Carrying a lower bound's operators from one geometry to the next: H₄⁻ as a flat ring with equal angles and spacing 2.30 Å

H₄⁻, as a flat ring with equal angles and spacing 2.30 Å. We keep all 5 electrons, in 4 localized ROHF/cc-pVDZ orbitals of the doublet. Filled in the mean field: 1 = σ(H2–H1–H4), 2 = σ(H2–H3–H4). Half filled: 3 = s(H2) − s(H4). Empty: 4 = s(H1) − s(H2) + s(H3) − s(H4).

Let a_p and b_p remove an up and a down electron from orbital p, and E_pq = a_p†a_q + b_p†b_q. Then H = Σ h_pq E_pq + ½ Σ (pq|rs) (E_pq E_rs − δ_qr E_ps) is defined by these rounded integrals, with h_pq = h_qp and (pq|rs) = (qp|rs) = (rs|pq). Any others are set to zero. That can drop small repulsion integrals. With that and the rounding, this H is only a model of the active space. Energies are in millihartree.
h11 = −1131, h22 = −1131, h33 = −1098, h44 = −1041, h12 = −49, h14 = −5, h24 = −5
(11|11) = 386, (11|22) = 213, (11|33) = 260, (11|44) = 309, (22|22) = 386, (22|33) = 260, (22|44) = 309, (33|33) = 370, (33|44) = 306, (44|44) = 341
(12|12) = 20, (13|13) = 56, (14|14) = 96, (23|23) = 56, (24|24) = 96, (34|34) = 108
(11|12) = −12, (11|14) = 90, (11|24) = −48, (22|12) = −12, (22|14) = −48, (22|24) = 90, (33|12) = 40, (33|14) = −53, (33|24) = −53, (44|12) = −2, (44|14) = 5, (44|24) = 5
(12|14) = −26, (12|24) = −26, (13|23) = 54, (13|34) = −75, (14|24) = −21, (23|34) = −75

E₀ is the lowest energy of this finite-basis H for 5 electrons with total spin 1/2. ⟨H⟩ is linear in the moments γ_pq = ⟨E_pq⟩ and Γ(pq|rs) = ⟨E_pq E_rs⟩ − δ_qr γ_ps, the spin-free one- and two-electron reduced density matrices (RDMs). As H is real, we can take the state to be real, with γ_pq = γ_qp and Γ(pq|rs) = Γ(rs|pq) = Γ(qp|sr). Minimizing ⟨H⟩ over all values of the moments that meet a chosen set of necessary conditions is a semidefinite program, and gives a lower bound (the variational 2-RDM method, or bootstrap).

Our operators are the excitations E_pq, the triplet excitations M_pq = √6 b_p†a_q, the singlet pairs S_pq = b_q a_p + b_p a_q, the triplet pairs T_pq = √6 a_q a_p, the hole pairs S† and T†, and c_p = √2 a_p and c†. The square roots only clear fractions. Averaging a state over all directions of its spin leaves γ and Γ unchanged, so we always do so, for trial states too. Then γ and Γ determine the averages of our operators' products. Normal ordering gives
⟨S_pq†S_rs⟩ = Γ(pr|qs) + Γ(ps|qr)
⟨T_pq†T_rs⟩ = Γ(pr|qs) − Γ(ps|qr)
For holes, add 2δ_pq w_rs + 2δ_rs w_pq − δ_ps w_rq − δ_rq w_ps to each Γ(pq|rs), where w = δ − γ.

The N-representability conditions that we impose are:
- Sum rules, two for the number of electrons and one for the total spin: Σ γ_pp = 5, Σ_r Γ(pq|rr) = 4γ_pq and Σ Γ(pq|qp) = −4.
- Box bounds: 0 ≤ γ_pp ≤ 2, 0 ≤ Γ(pp|qq) ≤ 4, and any other γ is within ±1 and Γ within ±2.
- ⟨A†A⟩ ≥ 0 for each single operator A above.
- The square O†O has ⟨O†O⟩ ≥ 0 for every real combination O of the operators in a chosen basis, so that their moment matrix ⟨A†B⟩ is positive semidefinite. It has a block for each type of operator, and the constant 1 counts as type E. Complete blocks give the P (S, T), Q (S†, T†) and G (E, M) conditions.

This H is small enough to diagonalize, so we do that first. To make a trial state, we take the main kets of the exact lowest state, and optimize and round their amplitudes. This trial state, which we don't normalize, gives an upper bound. In its kets, pq creates the singlet pair a_p†b_q† + a_q†b_p†, pp creates a_p†b_p†, and a lone p creates a_p†.
ψ = 20|11 22 3⟩ − 5|11 44 3⟩ − 5|22 44 3⟩ + 4|11 23 4⟩ + 4|13 22 4⟩ − 2|12 44 3⟩
Its energy is U ≈ −3203.966. The orbitals hold 1.83, 1.83, 1.00 and 0.34 electrons. By the gap we mean U minus the lower bound, and by a gain or loss a rise or fall of the lower bound. We also solve with complete blocks beforehand, and use that bound and E₀ to judge our progress and decide when to stop.

We start with an empty basis. The bound is then −8120.

At each step we look for single operators or small groups that would rule out the current minimizer, and shortlist them, mainly by cheap estimates that use ψ. We try each candidate by solving again, and keep the one that raises the bound most per operator. Those that we show or work through are picked afterwards: the winner, and a sample that favours large gains and violations. Choices are made before rounding, and ties or very near ties are broken arbitrarily. Gains, losses and computed bounds follow from the rounded gaps, so a very small gain or loss shows as zero. Moments, matrix entries, weights and other diagnostics are each rounded from unrounded values, so they can disagree in the last digits, or show as zero when small. Numbers are computed in floating point unless they are called proved. Proved bounds are rounded outwards, and the windows between them come from the printed numbers, as do percentages. By the minimizer we mean the optimal moments, taken near their analytic centre if they aren't unique.

The dual solution is a certificate: it writes ⟨H⟩ as the bound plus nonnegative terms, such as weighted squares. A term's slack is its value in ψ, so the slacks add up to the gap and show where the bound, or ψ, falls short. In a tight certificate, an operator's square can therefore have a large weight only if the operator nearly annihilates ψ. A certificate's split into squares isn't unique, so squares that we quote in different places can come from different splits. In tables, O combines the new operators, and perhaps some already in the basis, so that its square has a negative average at the minimizer.

Step 1. The gap is 4916. We try 22 candidates, and show 10.
Terms with most slack, taking at most one from each block: 178(2 + Γ(11|14)) has 325; 177(2 + Γ(22|24)) has 325.
The off-diagonal moments that lower the minimizer's energy most, relative to ψ, are Γ(11|14) = −2 (−0.17 in ψ; coefficient 180 in ⟨H⟩, counting every term with this moment), Γ(22|24) = −2 (−0.17 in ψ; coefficient 180 in ⟨H⟩), Γ(13|43) = 2 (0.00 in ψ; coefficient −150 in ⟨H⟩) and Γ(23|43) = 2 (0.00 in ψ; coefficient −150 in ⟨H⟩).
add | O | ⟨O†O⟩ | in ψ | gain
E13, E23, E31, E34 | E13 + E23 − E34 + 0.9 E31 | −22 | 1.2 | 1246
E13, E23, E34 | E13 + E23 − E34 | −12 | 0.7 | 784
E13, E31, E34 | E13 − E34 + 0.9 E31 | −10 | 0.8 | 545
M13, M23 | M13 − M23 | −12 | 0.6 | 245
M14, M24, M33 | M14 + M24 + 0.9 M33 | −31 | 1.1 | 790
M14, M24, M33, M44 | M14 + M24 − 0.8 M44 + 0.7 M33 | −47 | 1.0 | 827
M14, M24, M44 | M14 + M24 − M44 | −36 | 1.2 | 115
S13, S34 | S34 − 0.9 S13 | −6.4 | 0.63 | 407
S23, S34 | S34 − 0.9 S23 | −6.4 | 0.63 | 407
S13†, S34† | S13† − 0.9 S34† | −6.4 | 0.26 | 408
We keep E13, E23, E31 and E34.

Steps 2 to 9, showing only what we keep:
step | gap | add | O | ⟨O†O⟩ | in ψ | gain
2 | 3670 | E43 | E23 − E43 + 0.6 E13 | −4.6 | 0.12 | 557
3 | 3113 | S11†, S12†, S14†, S44† | S14† + S44† + 0.9 S11† − 0.9 S12† | −40 | 1.9 | 1224
4 | 1889 | S22† | S11† + S22† | −7.9 | 0.77 | 404
5 | 1485 | S24† | S24† + 0.9 S22† | −10 | <0.1 | 832
6 | 653 | E32 | E32 + 0.8 E23 | −2.5 | 1.1 | 176
7 | 477 | T13†, T23†, T34† | T13† + T23† + T34† | −14 | 2.9 | 277
8 | 199.8 | M31, M32, M34 | M34 + 0.7 M31 + 0.7 M32 | −10 | 1.8 | 86.6
9 | 113.2 | M43 | M34 − 0.6 M43 | −1.0 | 1.4 | 12.2

Step 10. The gap is 101.0. We try 20 candidates, and show 5.
Off the diagonal, the energy is lowered most by Γ(13|32) = −0.70 (0.08 in ψ; coefficient 108 in ⟨H⟩), Γ(14|33) = 0.45 (−0.13 in ψ; coefficient −106 in ⟨H⟩) and Γ(24|33) = 0.45 (−0.13 in ψ; coefficient −106 in ⟨H⟩).
Gains from some candidates: M13 → 2.5; M23 → 2.5; S11, S12 and S33 → 0.7; S33† → 3.6; T12† and T14† → 0.2.
A larger group can help where its members can't. So when progress is slow, we may also add many of a block's operators at once, and repeatedly drop those that the certificate needs least. Of the groups along the way that are small enough for one step (never over 14) and keep over 15% of the gain that the pruning starts with, we take the one that gains most per operator. Blocks that are hardly violated or lack fewer than four operators are left out. A dash means that the operators added gain too little to be worth pruning, or that pruning left no such group.
block | lowest eigenvalue if complete | missing operators | gain from all | group left by pruning | its gain | per operator
E | −1.0 | 11 | 39.9 | 1, E11, E14, E21, E22, E24, E41, E42, E44 | 35.3 | 3.9
M | −2.7 | 12 | 22.6 | M12, M14, M21, M22, M24, M33, M41, M42, M44 | 16.9 | 1.9
S | −1.5 | 10 | 17.9 | S11, S13, S14, S22, S23, S24, S34 | 13.0 | 1.9
S† | −1.9 | 4 | 24.3 | S13†, S23†, S33†, S34† | 24.3 | 6.1
We keep S13†, S23†, S33† and S34†.

Steps 11 to 14, showing only what we keep:
step | gap | add | O | ⟨O†O⟩ | in ψ | gain
11 | 76.7 | S14, S24 | S14 − S24 | −1.6 | 0.31 | 9.0
12 | 67.7 | S44 | S24 + 0.8 S44 | −1.3 | 0.56 | 10.9
13 | 56.8 | S11 | S14 + 0.9 S44 + 0.6 S11 | −1.2 | 0.67 | 1.9
14 | 54.9 | S22 | S24 + 0.6 S22 | −1.2 | 1.1 | 17.7

With 28 operators added, the gap is 37.2. We stop here to keep the program small. The gap misses our target of 26.82 by a factor of about 1.39, so we loosen our targets for the later geometries by that factor. We try removing each operator in turn, and drop M31, M32, M34, M43 and T34†, which add little. The gap is then 37.7.

The sum-of-squares certificate for the conditions that we chose, rounded to rational numbers and verified in exact arithmetic, proves E₀ ≥ −3241.7. These are some of its main squares:
weight | operator | slack
76 | S24† + 0.67 S22† − 0.34 S12† + 0.22 S14† + … | 3.8
74 | E34 − 0.64 E13 − 0.64 E23 + 0.5 E43 + … | 9.0
39 | S23† − 0.8 S34† + 0.5 S13† | 1.8
24 | S11† + S22† + 0.61 S44† + 0.51 S33† | 0.9
To see why E13 and E43 go together, note that E13|13 22 4⟩ = 2 E43|11 22 3⟩. These kets have amplitudes 4 and 20 in ψ, so they cancel in E13 − 0.4 E43. Its square averages to 0.047 in ψ, against 0.18 for E13 alone.
Note that S23†|11 23 4⟩ = 2 S34†|11 22 3⟩. These kets have amplitudes 4 and 20 in ψ, so they cancel in S23† − 0.4 S34†. Its square averages to 0.047 in ψ, against 0.18 for S23† alone.
Note that S11†|22 44 3⟩ = S44†|11 22 3⟩. These kets have amplitudes −5 and 20 in ψ, so they cancel in S11† + 0.25 S44†. Its square averages to 0 in ψ, against 0.19 for S11† alone.

With the trial state, we have proved −3241.7 ≤ E₀ ≤ −3203.9, a window of 37.8. Our earlier diagonalization gave E₀ ≈ −3206.4, so the lower bound is off by 35.3 and the upper by 2.5.

The next geometry: H₄⁻ as a flat ring with equal angles and spacing 1.50 Å. We number each geometry's orbitals to match the last as well as we can, by their names, integrals and mean-field density, and carry each operator over by those numbers. H now has these integrals:
h11 = −1446, h22 = −1446, h33 = −1324, h44 = −1139, h12 = −147, h14 = −3, h24 = −3
(11|11) = 467, (11|22) = 276, (11|33) = 331, (11|44) = 383, (22|22) = 467, (22|33) = 331, (22|44) = 383, (33|33) = 403, (33|44) = 379, (44|44) = 426
(12|12) = 15, (13|13) = 56, (14|14) = 83, (23|23) = 56, (24|24) = 83, (34|34) = 106
(11|12) = 5, (11|14) = 82, (11|24) = −46, (22|12) = 5, (22|14) = −46, (22|24) = 82, (33|12) = 37, (33|14) = −43, (33|24) = −43, (44|12) = 13
(12|14) = −19, (12|24) = −19, (13|23) = 47, (13|34) = −70, (14|24) = −14, (23|34) = −70

As before, we first diagonalize H, solve with complete blocks, and make a trial state:
ψ = 100|11 22 3⟩ − 10|11 44 3⟩ − 10|22 44 3⟩ + 7|11 23 4⟩ + 7|13 22 4⟩ − 5|11 34 2⟩ − 5|22 34 1⟩
Its energy is U ≈ −3928.549, and its correlation energy, counted from its first ket, is 41. The orbitals hold 1.96, 1.96, 1.00 and 0.08 electrons.

With the same 23 operators, the bound is −3951.54 and the gap is 22.99. This is what removing some of them would lose, for the last H and for this one:
operator | loss before | loss now
E13 | 83.2 | 124.0
S22 | 18.4 | 18.3
S24 | 35.5 | 48.6
S11† | 528 | 369
S13† | 161.6 | 77.0
T13† | 1.4 | 33.3

If a square averages to −v at the minimizer, forcing it up to zero should raise the bound by about kv²/2, where k is its stiffness. A new operator often gains more than that, since it allows other squares too. One extra solve gives the stiffness of every square: 1/k = gᵀ(∇²Φ)⁻¹g, where g is the gradient of that average with respect to the independent moments, and Φ = −μ Σ log det is the interior-point solver's barrier, summed over the blocks and scalar inequalities, at the central path's point with μ = gap/200. These estimates can be a poor guide, so we leave them out at steps where box bounds account for much of the gap.

Step 1. The gap is 22.99. We try 14 candidates, and show 8.
Terms with most slack: the square of S14 − S24 + 0.09 S11 − 0.09 S22 with weight 66 has 11; the square of S14† + S24† + 0.76 S11† + 0.76 S22† + … with weight 36 has 7.
(a) The minimizer has Γ(34|34) = −0.301 (0.00 in ψ; coefficient 106 in ⟨H⟩), Γ(11|11) = 1.40, Γ(12|12) = 0.00, Γ(13|13) = 0.04, Γ(14|14) = −0.24, Γ(22|22) = 1.40, Γ(23|23) = 0.04, Γ(24|24) = −0.24, Γ(33|33) = 1.07 and Γ(44|44) = 0.083. For O = S44 + 0.3 S33 + 0.2 S11 + 0.2 S22,
⟨O†O⟩ = 2Γ(44|44) + 0.18Γ(33|33) + 0.08Γ(11|11) + 0.08Γ(22|22) + 1.2Γ(34|34) + 0.8Γ(14|14) + 0.8Γ(24|24) + 0.24Γ(13|13) + 0.24Γ(23|23) + 0.16Γ(12|12) = 0.583 (diagonal) − 0.726 (cross terms) = −0.143, against 0.088 in ψ.
Adding S33 would give the enlarged matrix the lowest eigenvalue −0.14, whose eigenvector's square has stiffness 230, which suggests a gain of 2.3. It gains 2.64.
(b) The minimizer has γ33 = 1.51 (1.00 in ψ) and γ12 = 0.32 (−0.02 in ψ; coefficient −294 in ⟨H⟩). For A = T13†, B = T23† and C = T34†,
⟨A†A⟩ = 6 − 3γ11 − 3γ33 + Γ(11|33) − Γ(13|31) = 0.075
⟨A†B⟩ = −3γ12 + Γ(12|33) − Γ(13|32) = −0.075, ⟨B†B⟩ = 6 − 3γ22 − 3γ33 + Γ(22|33) − Γ(23|32) = 0.075
⟨A†C⟩ = 3γ14 + Γ(13|34) − Γ(14|33) = 0.11, ⟨B†C⟩ = 3γ24 + Γ(23|34) − Γ(24|33) = 0.11, ⟨C†C⟩ = 6 − 3γ33 − 3γ44 + Γ(33|44) − Γ(34|43) = 1.18
So O = A + B − 0.2C has ⟨O†O⟩ = −0.041, against 0.070 in ψ.
Adding T34† would give eigenvalue −0.020 and stiffness 1500, so we expect 0.30. It gains 0.37.
Gains from other candidates: E14, E24 and E41 → 0.01; E14, E24 and E42 → 0.01; M11 and M21 → 0.08; M12 and M22 → 0.08; M34 and M43 → 0.01; S12 and S33 → 3.71.
We keep S33, which takes a singlet pair from s(H2) − s(H4).

Step 2. The gap is 20.35. We try 12 candidates.
As a check, we then solve for each operator not yet in block S, with these gains: S12 → 1.07; S13 → 0.00; S23 → 0.00; S34 → 0.00.
And for each not yet in block T†: T12† → 0.00; T14† → 0.00; T24† → 0.00; T34† → 0.51.
The best of these is also the best of our candidates. We keep S12, which takes a singlet pair from σ(H2–H1–H4) and σ(H2–H3–H4). The new certificate has S12 in the square of S44 + 0.2 S14 + 0.2 S24 − 0.13 S12 + …, with weight 27, and its cross terms with S12 supply −14 of the coefficient −28 of Γ(14|24) in ⟨H⟩.

With 2 operators added, the gap is 19.28. We stop here, because the gap meets our loosened target of 20.27, though it misses the original one of 14.62. Complete blocks would leave 10.30. We try removing each operator in turn, but drop none.

The sum-of-squares certificate for the conditions that we chose, rounded to rational numbers and verified in exact arithmetic, proves E₀ ≥ −3947.84. These are some of its main squares:
weight | operator | slack
149 | E34 − 0.63 E13 − 0.63 E23 + 0.25 E43 + … | 2.0
100 | S22† + 0.48 S24† + 0.15 S44† − 0.08 S14† + … | 1.2
100 | S11† + 0.48 S14† + 0.15 S44† − 0.09 S24† + … | 1.1
27 | S44 + 0.39 S14 + 0.2 S11 + 0.18 S33 + … | 2.8
Note that E13|13 22 4⟩ = 2 E43|11 22 3⟩ and E13|22 34 1⟩ = −E43|11 22 3⟩. In ψ, |13 22 4⟩, |22 34 1⟩ and |11 22 3⟩ have amplitudes 7, −5 and 100, so they cancel in E13 − 0.19 E43. Its square averages to 0.0053 in ψ, against 0.043 for E13 alone.

With the trial state, we have proved −3947.84 ≤ E₀ ≤ −3928.54, a window of 19.30, or 47% of ψ's correlation energy. Our earlier diagonalization gave E₀ ≈ −3929.71, so the lower bound is off by 18.13 and the upper by 1.17.

The next geometry: H₄⁻ as a flat ring with equal angles and spacing 1.25 Å. H now has these integrals:
h11 = −1603, h22 = −1603, h33 = −1415, h44 = −1140, h12 = −218, h14 = −2, h24 = −2
(11|11) = 503, (11|22) = 310, (11|33) = 361, (11|44) = 420, (22|22) = 503, (22|33) = 361, (22|44) = 420, (33|33) = 416, (33|44) = 408, (44|44) = 469
(12|12) = 17, (13|13) = 58, (14|14) = 80, (23|23) = 58, (24|24) = 80, (34|34) = 102
(11|12) = 16, (11|14) = 79, (11|24) = −45, (22|12) = 16, (22|14) = −45, (22|24) = 79, (33|12) = 41, (33|14) = −39, (33|24) = −39, (44|12) = 24
(12|14) = −18, (12|24) = −18, (13|23) = 45, (13|34) = −68, (14|24) = −12, (23|34) = −68

As before, we first diagonalize H, solve with complete blocks, and make a trial state:
ψ = 100|11 22 3⟩ − 7|11 44 3⟩ − 7|22 44 3⟩ + 5|11 23 4⟩ + 5|13 22 4⟩ − 4|11 34 2⟩ − 4|22 34 1⟩
Its energy is U ≈ −4315.163, and its correlation energy, counted from its first ket, is 28. The orbitals hold 1.98, 1.98, 1.00 and 0.04 electrons.

With the same 25 operators, the bound is −4329.15 and the gap is 13.99. This is what removing some of them would lose, for the last H and for this one:
operator | loss before | loss now
E31 | 50.7 | 44.2
E34 | 108.3 | 85.5
S14 | 43.5 | 46.6
S24 | 43.5 | 46.6
S11† | 242.1 | 191.0
S33† | 7.77 | 7.66
T13† | 32.1 | 49.0

Step 1. The gap is 13.99. We try 5 candidates, and show 3.
Terms with most slack: the square of S14 − S24 + 0.05 S11 − 0.05 S22 with weight 86 has 6.8; the square of S11† + S22† + 0.6 S14† + 0.6 S24† + … with weight 58 has 2.0; the square of E34 − 0.62 E13 − 0.62 E23 + 0.19 E43 + … with weight 194 has 1.8.
add | lowest eigenvector of the enlarged matrix | eigenvalue −v | eigenvector's square in ψ | k | kv²/2 | gain
T12†, T14† | T12† − 0.3 T14† | −0.041 | 0.0017 | 190 | 0.16 | 0.41
T12†, T24† | T12† + 0.3 T24† | −0.041 | 0.0017 | 190 | 0.16 | 0.41
T34† | 0.7 T13† + 0.7 T23† − 0.1 T34† | −0.023 | 0.019 | 2500 | 0.66 | 0.69
We keep T34†.

With 1 operator added, the gap is 13.30. We stop here, because the gap meets our loosened target of 13.90, though it misses the original one of 10.02. Complete blocks would leave 6.97. We try removing each operator in turn, but drop none.

The sum-of-squares certificate for the conditions that we chose, rounded to rational numbers and verified in exact arithmetic, proves E₀ ≥ −4328.47. These are some of its main squares:
weight | operator | slack
193 | E34 − 0.62 E13 − 0.62 E23 + 0.19 E43 + … | 1.4
131 | S22† + 0.36 S24† + 0.11 S44† − 0.05 S14† + … | 0.8
131 | S11† + 0.36 S14† + 0.11 S44† − 0.06 S24† + … | 0.8
39 | S44 + 0.42 S14 + 0.14 S11 + 0.14 S33 + … | 1.9
Note that E13|13 22 4⟩ = 2 E43|11 22 3⟩ and E13|22 34 1⟩ = −E43|11 22 3⟩. In ψ, |13 22 4⟩, |22 34 1⟩ and |11 22 3⟩ have amplitudes 5, −4 and 100, so they cancel in E13 − 0.14 E43. Its square averages to 0.0029 in ψ, against 0.024 for E13 alone.

With the trial state, we have proved −4328.47 ≤ E₀ ≤ −4315.16, a window of 13.31, or 48% of ψ's correlation energy. Our earlier diagonalization gave E₀ ≈ −4316.05, so the lower bound is off by 12.42 and the upper by 0.89.

The next geometry: H₄⁻ as a flat ring with equal angles and spacing 1.00 Å. H now has these integrals:
h11 = −1809, h22 = −1809, h33 = −1508, h44 = −1086, h12 = −337
(11|11) = 545, (11|22) = 357, (11|33) = 393, (11|44) = 468, (22|22) = 545, (22|33) = 393, (22|44) = 468, (33|33) = 427, (33|44) = 439, (44|44) = 524
(12|12) = 23, (13|13) = 58, (14|14) = 77, (23|23) = 58, (24|24) = 77, (34|34) = 96
(11|12) = 35, (11|14) = 73, (11|24) = −43, (22|12) = 35, (22|14) = −43, (22|24) = 73, (33|12) = 48, (33|14) = −35, (33|24) = −35, (44|12) = 43
(12|14) = −16, (12|24) = −16, (13|23) = 42, (13|34) = −64, (14|24) = −8, (23|34) = −64

As before, we first diagonalize H, solve with complete blocks, and make a trial state:
ψ = 100|11 22 3⟩ − 4|11 44 3⟩ − 4|22 44 3⟩ + 3|11 23 4⟩ − 3|11 34 2⟩ + 3|13 22 4⟩ − 3|22 34 1⟩
Its energy is U ≈ −4833.657, and its correlation energy, counted from its first ket, is 17.7. The orbitals hold 1.99, 1.99, 1.00 and 0.02 electrons.

With the same 26 operators, the bound is −4843.13 and the gap is 9.47. This is what removing some of them would lose, for the last H and for this one:
operator | loss before | loss now
E13 | 122.4 | 149.8
E32 | 9.86 | 6.69
E43 | 18.7 | 10.59
S12 | 0.57 | 0.31
S22† | 189.1 | 140.5
S33† | 8.14 | 10.01
S34† | 21.6 | 10.31
T34† | 0.69 | 0.81

Step 1. The gap is 9.47. We try 16 candidates, and show 5.
add | eigenvector | −v | in ψ | k | kv²/2 | gain
E11, E14, E22 | E14 + 0.2 E11 − 0.2 E22 | −0.0040 | 0.0037 | 1600 | 0.01 | 0.01
E11, E22, E24 | E24 + 0.2 E22 − 0.2 E11 | −0.0040 | 0.0037 | 1600 | 0.01 | 0.01
E24, E42 | E24 + 0.08 E42 | −0.00093 | 0.0028 | 4300 | <0.01 | 0.00
T12†, T14† | T12† − 0.2 T14† | −0.020 | 0.0004 | 610 | 0.12 | 0.33
T12†, T24† | T12† + 0.2 T24† | −0.020 | 0.0004 | 610 | 0.12 | 0.33
We keep T12† and T14†. Since T14† puts an electron into the nearly full σ(H2–H1–H4), it nearly annihilates ψ, and its square averages to only 0.011 there. The new certificate has T14† in the square of T12† − 0.04 T14†, with weight 87.

With 2 operators added, the gap is 9.14. We stop here, because the gap meets our loosened target of 9.26, though it misses the original one of 6.68. Complete blocks would leave 4.58. We try removing each operator in turn, but drop none.

The sum-of-squares certificate for the conditions that we chose, rounded to rational numbers and verified in exact arithmetic, proves E₀ ≥ −4842.80. These are some of its main squares:
weight | operator | slack
265 | E34 − 0.61 E13 − 0.61 E23 + 0.12 E43 + … | 0.9
184 | S22† + 0.23 S24† + 0.08 S44† + 0.04 S33† + … | 0.9
183 | S11† + 0.24 S14† + 0.07 S44† − 0.03 S24† + … | 0.7
60 | S44 + 0.27 S24 + 0.09 S33 + 0.09 S22 + … | 1.4
Since E34 takes an electron from the nearly empty orbital 4, it nearly annihilates ψ, and its square averages to only 0.019 there.

With the trial state, we have proved −4842.80 ≤ E₀ ≤ −4833.65, a window of 9.15, or 52% of ψ's correlation energy. Our earlier diagonalization gave E₀ ≈ −4834.23, so the lower bound is off by 8.57 and the upper by 0.58.

Here is a summary, with the gap that each H has if we give it the final basis, or complete blocks:
spacing in Å | gap at first | added | dropped | kept | gap then | with the final basis | with complete blocks
2.3 | 4916 | 28 | 5 | 23 | 37.7 | 32.3 | 19.03
1.5 | 22.99 | 2 | 0 | 25 | 19.28 | 18.68 | 10.30
1.25 | 13.99 | 1 | 0 | 26 | 13.30 | 13.10 | 6.97
1 | 9.47 | 2 | 0 | 28 | 9.14 | 9.14 | 4.58